Ising model on the square lattice, with J₁, J₂, J₄, J₅, J₆ and J₇

The infinite square lattice consists of the integer points (x, y), with metric R² = x² + y². Each site has a spin σ = ±1, and H = Σ J σᵢσⱼ, counting each pair once, with couplings labelled by symmetry class.

class | R² | example | pairs per site
1 | 1 | (0,0) to (1,0) | 2
2 | 2 | (0,0) to (1,1) | 2
4 | 5 | (0,0) to (2,1) | 4
5 | 8 | (0,0) to (2,2) | 2
6 | 9 | (0,0) to (3,0) | 2
7 | 10 | (0,0) to (3,1) | 4

Bound the ground-state energy per site, E₀, for (J₁, J₂, J₄, J₅, J₆, J₇) = (−20, −11, 2, 5, 9, 4), (3, 1, 1, 1, 1, 1), (5, −1, −5, −4, 4, 1) and (10, −6, 9, 8, −7, 3).

With spatial averages C = ⟨σᵢσⱼ⟩, the energy per site is E = 2J₁C₁ + 2J₂C₂ + 4J₄C₄ + 2J₅C₅ + 2J₆C₆ + 4J₇C₇. An inequality that holds in every state of a small cluster can be averaged over all the cluster's symmetry images. That makes it a linear constraint on these moments in any configuration, periodic or not. Below, a, b, c, … are the values on a cluster's sites, in order, and brackets give the classes of their pairs. Each step adds a constraint that the last optimum violates, and minimizes E again. The steps were picked from a wider search, with the final certificate known.

For (−20, −11, 2, 5, 9, 4), E = −40C₁ − 22C₂ + 8C₄ + 10C₅ + 18C₆ + 16C₇. Term by term, E ≥ −114 at the moments (C₁, C₂, C₄, C₅, C₆, C₇) = (1, 1, −1, −1, −1, −1).
On the straight row a (0,0), b (1,1), c (2,2) [ab, bc in class 2; ac in 5], ⟨(a−b+c)²⟩ = 3 − 4C₂ + 2C₅ ≥ 1, as the sum is odd, so L₁ = 1 − 2C₂ + C₅ ≥ 0. It was −2 at the last optimum; now linear programming gives E ≥ −94 at (1, 1, −1, 1, −1, −1).
On the triangle a (0,0), b (1,0), c (2,1) [ab in 1; bc in 2; ac in 4], (a−b+c)² ≥ 1 gives L₂ = 1 − C₁ − C₂ + C₄ ≥ 0. It was −2; now E ≥ −84 at (1, 0, 0, −1, −1, −1).
On (0,0), (1,0), (3,1) [ab in 1; bc in 4; ac in 7], (a−b+c)² ≥ 1 gives L₃ = 1 − C₁ − C₄ + C₇ ≥ 0. It was −1; now E ≥ −70 at (1, −1, −1, −1, −1, −1).
On (0,0), (3,0), (1,2) [ac in 4; bc in 5; ab in 6], (a+b+c)² ≥ 1 gives L₄ = 1 + C₄ + C₅ + C₆ ≥ 0. It was −2; now E ≥ −182/3 at (1, 1/3, 1/3, −1/3, −1, 1/3).
On (0,0), (3,0), (0,1) [ac in 1; ab in 6; bc in 7], (a+b−c)² ≥ 1 gives L₅ = 1 − C₁ + C₆ − C₇ ≥ 0. It was −4/3; now E ≥ −57 at (1/2, 1/2, 0, 0, −1, −1/2).
On (0,0), (3,0), (1,1) [ac in 2; bc in 4; ab in 6], (a+b−c)² ≥ 1 gives L₆ = 1 − C₂ − C₄ + C₆ ≥ 0. It was −1/2; now E ≥ −278/5 at (3/5, 1/5, −1/5, 1/5, −1, −3/5).
On the straight row a (2,0), b (1,0), c (0,0), d (−1,0) [ab, bc, cd in 1; da in 6], one of a = b, b = c, c = d, d ≠ a must fail. Their failure rates obey 3(1 − C₁)/2 + (1 + C₆)/2 ≥ 1, or L₇ = 2 − 3C₁ + C₆ ≥ 0. It was −4/5; now E ≥ −54 at (1/3, 1/3, −1/3, 1/3, −1, −1).
On (0,0), (3,1), (1,3) [bc in 5; ab, ac in 7], (a+b+c)² ≥ 1 gives L₈ = 1 + C₅ + 2C₇ ≥ 0. It was −2/3; now E ≥ −342/7 at (3/7, 3/7, −1/7, −1/7, −5/7, −3/7).
On a (0,0), b (3,0), c (0,1), d (1,1), e (2,2) [ac, cd in 1; ad, de in 2; bd, be, ce in 4; ae in 5; ab in 6; bc in 7], ⟨(a+b+c−d+e)²⟩ = 5 − 4C₂ + 2C₄ + 2C₅ + 2C₆ + 2C₇ ≥ 1, so L₉ = 2 − 2C₂ + C₄ + C₅ + C₆ + C₇ ≥ 0. It was −2/7; now E ≥ −48 at (1/2, 1/2, 0, 0, −1/2, −1/2).
The certificate is E + 48 = (1/2)L₁ + 10L₂ + 5L₆ + 10L₇ + (13/2)L₈ + 3L₉, in which no term is negative. From above, a search of periodic cells suggests σ = −1 only where x − y ≡ 0, 1, 2, 3 mod 8 (8-site cell). Per cell 4 of 16, 4 of 16, 16 of 32, 8 of 16, 12 of 16 and 24 of 32 pairs are antiparallel, which matches the optimum, so E₀ = −48.
Relative to the ordering energy (a uniformly random configuration’s energy minus this one’s), 48, the gap went 138%, 96%, 75%, 46%, 26%, 19%, 16%, 13%, 1.8%, 0, and dropping one constraint reopens it to 1.4% (L₁), 21% (L₂), 16% (L₇), 2.5% (L₈) or 1.8% (L₉). Dropping just L₆ costs nothing. For general couplings the multipliers are (6J₅ − J₁ − J₂ − 4J₄ − 3J₆ − 6J₇)/4 on L₁, (6J₇ − J₁ − 3J₂ − 6J₅ − 3J₆)/2 on L₂, 2J₇ − J₂ − 2J₄ − 2J₅ on L₆, (J₂ + 2J₅ + J₆ − J₁ − 2J₇)/2 on L₇, (10J₇ − J₁ − J₂ − 4J₄ − 2J₅ − 3J₆)/4 on L₈ and (J₁ + J₂ + 4J₄ + 2J₅ + 3J₆ − 2J₇)/2 on L₉. Varying J₂ alone, the proof holds for −17 ≤ J₂ ≤ −9.

For (3, 1, 1, 1, 1, 1), E = 6C₁ + 2C₂ + 4C₄ + 2C₅ + 2C₆ + 4C₇. With L₁ to L₉, E ≥ −16 at (−1, −1, −1, 1, −1, −1).
On the sites of L₃, (a+b+c)² ≥ 1 gives L₁₀ = 1 + C₁ + C₄ + C₇ ≥ 0. It was −2; now E ≥ −32/3 at (−1, −1, 1/3, −1/3, −1, −1/3).
On (0,0), (1,0), (0,1) [ab, ac in 1; bc in 2], (a+b+c)² ≥ 1 gives L₁₁ = 1 + 2C₁ + C₂ ≥ 0. It was −2; now E ≥ −22/3 at (0, −1, −1/3, 1/3, −1, −2/3).
On the sites of L₁, (a+b+c)² ≥ 1 gives L₁₂ = 1 + 2C₂ + C₅ ≥ 0. It was −2/3; now E ≥ −36/5 at (−1/5, −3/5, −1/5, 1/5, −1, −3/5).
On the sites of L₅, (a+b+c)² ≥ 1 gives L₁₃ = 1 + C₁ + C₆ + C₇ ≥ 0. It was −4/5; now E ≥ −20/3 at (−1/3, −1/3, −1/3, −1/3, −1/3, −1/3).
On a (0,0), b (3,0), c (0,1), d (3,1), e (1,2) [ac, bd in 1; ce in 2; ae, de in 4; be in 5; ab, cd in 6; ad, bc in 7], ⟨(a+b+c+d+e)²⟩ = 5 + 4C₁ + 2C₂ + 4C₄ + 2C₅ + 4C₆ + 4C₇ ≥ 1, so L₁₄ = 2 + 2C₁ + C₂ + 2C₄ + C₅ + 2C₆ + 2C₇ ≥ 0. It was −4/3; now E ≥ −6 at (−1/2, 0, −1/2, −1, 1/2, 0).
On (0,0), (1,0), (2,2) [ab in 1; bc in 4; ac in 5], (a+b+c)² ≥ 1 gives L₁₅ = 1 + C₁ + C₄ + C₅ ≥ 0. It was −1; now E ≥ −16/3 at (−2/3, 1/3, 0, −1/3, 0, −1/3).
The certificate is E + 16/3 = (1/3)L₈ + (4/3)L₁₀ + L₁₁ + L₁₄ + (2/3)L₁₅. Take σ = −1 only where 3x + 2y ≡ 0, 1, 2 mod 6 (6-site cell). Per cell 10 of 12, 4 of 12, 12 of 24, 8 of 12, 6 of 12 and 16 of 24 pairs are antiparallel, which matches the optimum, so E₀ = −16/3.
Relative to the ordering energy, 16/3, the gap went 200%, 100%, 38%, 35%, 25%, 13%, 0, and dropping one constraint reopens it to 13% (L₈), 50% (L₁₀), 25% (L₁₁), 25% (L₁₄) or 13% (L₁₅). The simpler choice of σ = −1 only where 2x + y ≡ 0, 1 mod 4 (4-site cell) has moments (−1/2, 0, 1/2, −1, −1/2, 0), so the certificate's nonzero term is L₁₀ = 1, and it lies (4/3)·1 = 4/3 above the lower bound.

For (5, −1, −5, −4, 4, 1), E = 10C₁ − 2C₂ − 20C₄ − 8C₅ + 8C₆ + 4C₇. With L₁ to L₁₅, E ≥ −36 at (−1, 1, 1, 1, 1, −1).
On a (0,−1), b (−1,0), c (2,0), d (2,1), e (0,2) [cd in 1; ab in 2; ac, be, de in 4; ad, ce in 5; ae, bc in 6; bd in 7], ⟨(b+c+d−a−e)²⟩ = 5 + 2C₁ − 2C₂ − 6C₄ − 4C₅ + 4C₆ + 2C₇ ≥ 1, so L₁₆ = 2 + C₁ − C₂ − 3C₄ − 2C₅ + 2C₆ + C₇ ≥ 0. It was −4; now E ≥ −216/11 at (−9/11, 7/11, 1, 3/11, 1, 1).
On (0,0), (2,1), (1,2) [bc in 2; ab, ac in 4], (b+c−a)² ≥ 1 gives L₁₇ = 1 + C₂ − 2C₄ ≥ 0. It was −4/11; now E ≥ −130/7 at (−6/7, 5/7, 6/7, 3/7, 1, 1).
On a (0,−1), b (0,0), c (1,0), d (2,0), e (1,1), f (2,1), g (0,2) [ab, bc, cd, ce, df, ef in 1; ac, be, cf, de, eg in 2; bd, bg in a further class 3, with R² = 4; ad, ae, bf, cg, fg in 4; af, dg in 5; ag in 6], ⟨(c+d+e+f−a−b−g)²⟩ = 7 + 8C₁ − 2C₂ − 10C₄ − 4C₅ + 2C₆ ≥ 1, so L₁₈ = 3 + 4C₁ − C₂ − 5C₄ − 2C₅ + C₆ ≥ 0. It was −37/7; now E ≥ −27/2 at (−1/4, 0, 1/2, −1/2, −1/2, −1/4).
On the sites of L₁₄, ⟨(a+b+c+d−e)²⟩ = 5 + 4C₁ − 2C₂ − 4C₄ − 2C₅ + 4C₆ + 4C₇ ≥ 1, so L₁₉ = 2 + 2C₁ − C₂ − 2C₄ − C₅ + 2C₆ + 2C₇ ≥ 0. It was −1/2; now E ≥ −40/3 at (−1/3, −1/3, 1/3, −1/3, −1, 1/3).
The certificate is E + 40/3 = (1/6)L₆ + L₁₃ + (7/3)L₁₆ + (7/3)L₁₇ + (3/2)L₁₈ + (1/3)L₁₉. Take σ = −1 only where 3x + y ≡ 0, 1, 2 mod 6 (6-site cell). Per cell 8 of 12, 8 of 12, 8 of 24, 8 of 12, 12 of 12 and 8 of 24 pairs are antiparallel, which matches the optimum, so E₀ = −40/3.
Relative to the ordering energy, 40/3, the gap went 170%, 47%, 39%, 1.3%, 0, and dropping one constraint reopens it to 28% (L₁₆), 11% (L₁₇), 39% (L₁₈) or 1.3% (L₁₉). Dropping just L₆ or L₁₃ costs nothing. As C₇ = 1/3 − (5/12)L₆ − L₁₃ − (1/3)L₁₆ + (1/6)L₁₇ − (1/4)L₁₈ + (7/6)L₁₉, any configuration within ε of E₀ has 1/3 − (5/2)ε ≤ C₇ ≤ 1/3 + (7/2)ε.

For (10, −6, 9, 8, −7, 3), E = 20C₁ − 12C₂ + 36C₄ + 16C₅ − 14C₆ + 12C₇. With L₁ to L₁₉, E ≥ −54 at (−1, 1, −1, 1, 1, 1).
On a (0,−1), b (2,−1), c (0,0), d (1,0), e (2,0), f (0,1), g (1,1), k (2,1), l (0,2), m (2,2), add these lines, whose means follow the arrows:
  4(ac + be + fl + km) + 3(cf + ek) + 2(cd + de + fg + gk) → 30C₁
  cg + df + dk + eg − 2(ad + bd + gl + gm) → −4C₂
  6(ck + ef) + 3(ag + bg + dl + dm) → 24C₄
  5(ak + bf + cm + el) → 20C₅
  −5(al + bm) → −10C₆
  2(ce + fk) − (af + bk + cl + em) → 0, in class 3
Over 2¹⁰ states the least sum is −28, so L₂₀ = 14 + 15C₁ − 2C₂ + 12C₄ + 10C₅ − 5C₆ ≥ 0. It was −10; now E ≥ −1766/37 at (13/37, −13/37, −1, −11/37, 1, −13/37).
On a (−1,−1), b (1,0), c (2,0), d (0,1), e (0,2) [bc, de in 1; bd in 2; ab, ad, be, cd in 4; ce in 5; ac, ae in 7], ⟨(a+b+c+d+e)²⟩ = 5 + 4C₁ + 2C₂ + 8C₄ + 2C₅ + 4C₇ ≥ 1, so L₂₁ = 2 + 2C₁ + C₂ + 4C₄ + C₅ + 2C₇ ≥ 0. It was −98/37; now E ≥ −222/5 at (−1/3, 11/15, −3/5, 7/15, 1, −1/15).
On a (−1,−1), b (0,−1), c (1,−1), d (−1,0), e (0,0), f (1,0), g (2,0), k (−1,1), l (0,1), m (2,1), o (0,2), p (1,2), add:
  2(be + cf + de + fg + kl + lo) − (ef + el) → 10C₁
  2fl + cg + ko − (ce + ek) − 2(bf + dl + fm + lp) → −6C₂
  3(cl + fk + fo + gl) + 2(em + ep) + af + al → 18C₄
  2(bm + ck + dp + go) → 8C₅
  −2(bo + cp + dg + km) → −8C₆
  2(co + gk) + ag + ao → 6C₇
  ac + ak − (eg + eo) → 0, in class 3
Over 2¹² states the least sum is −16, so L₂₂ = 8 + 5C₁ − 3C₂ + 9C₄ + 4C₅ − 4C₆ + 3C₇ ≥ 0. It was −18/5; now E ≥ −228/7 at (−16/21, 19/21, −6/7, 17/21, −2/7, 13/21).
On a (0,−1), b (1,−1), c (−1,0), d (0,0), e (1,0), f (2,0), g (−1,1), k (0,1), l (1,1), m (2,1), o (0,2), p (1,2), add:
  3(ad + be + cd + ef + gk + ko + lm + lp) − 2(de + dk + el + kl) → 16C₁
  −5(ae + bd + ck + dg + em + fl + kp + lo) → −40C₂
  5(al + bk + cl + dm + dp + eg + eo + fk) → 40C₄
  5(am + bg + cp + fo) → 20C₅
  −6(ao + bp + cf + gm) → −24C₆
  2(ap + bo + cm + fg) → 8C₇
Over 2¹² states the least sum is −44, so L₂₃ = 11 + 4C₁ − 10C₂ + 10C₄ + 5C₅ − 6C₆ + 2C₇ ≥ 0. It was −8/3; now E ≥ −220/7 at (−4/7, 3/7, −1/7, −1/7, 2/7, −2/7).
The certificate is E + 220/7 = (2/5)L₁ + (3/35)L₁₀ + (4/35)L₂₀ + (51/35)L₂₁ + (19/7)L₂₂ + (3/7)L₂₃. Take σ = −1 only where 4x − y ≡ 0, 1, 3, 4, 6, 9, 12 mod 14 (14-site cell). Per cell 22 of 28, 8 of 28, 32 of 56, 16 of 28, 10 of 28 and 36 of 56 pairs are antiparallel, which matches the optimum, so E₀ = −220/7.
Relative to the ordering energy, 220/7, the gap went 72%, 52%, 41%, 3.6%, 0, and dropping one constraint reopens it to 0.17% (L₁), 0.047% (L₁₀), 0.66% (L₂₀), 4.1% (L₂₁), 7.0% (L₂₂) or 3.6% (L₂₃). As C₇ = −2/7 + (5/8)L₁ + (17/28)L₁₀ − (3/28)L₂₀ − (3/7)L₂₁ + (9/14)L₂₂ − (19/56)L₂₃, any configuration within ε of E₀ has −2/7 − (15/16)ε ≤ C₇ ≤ −2/7 + (85/12)ε.

The searches whose results were kept took 1 s.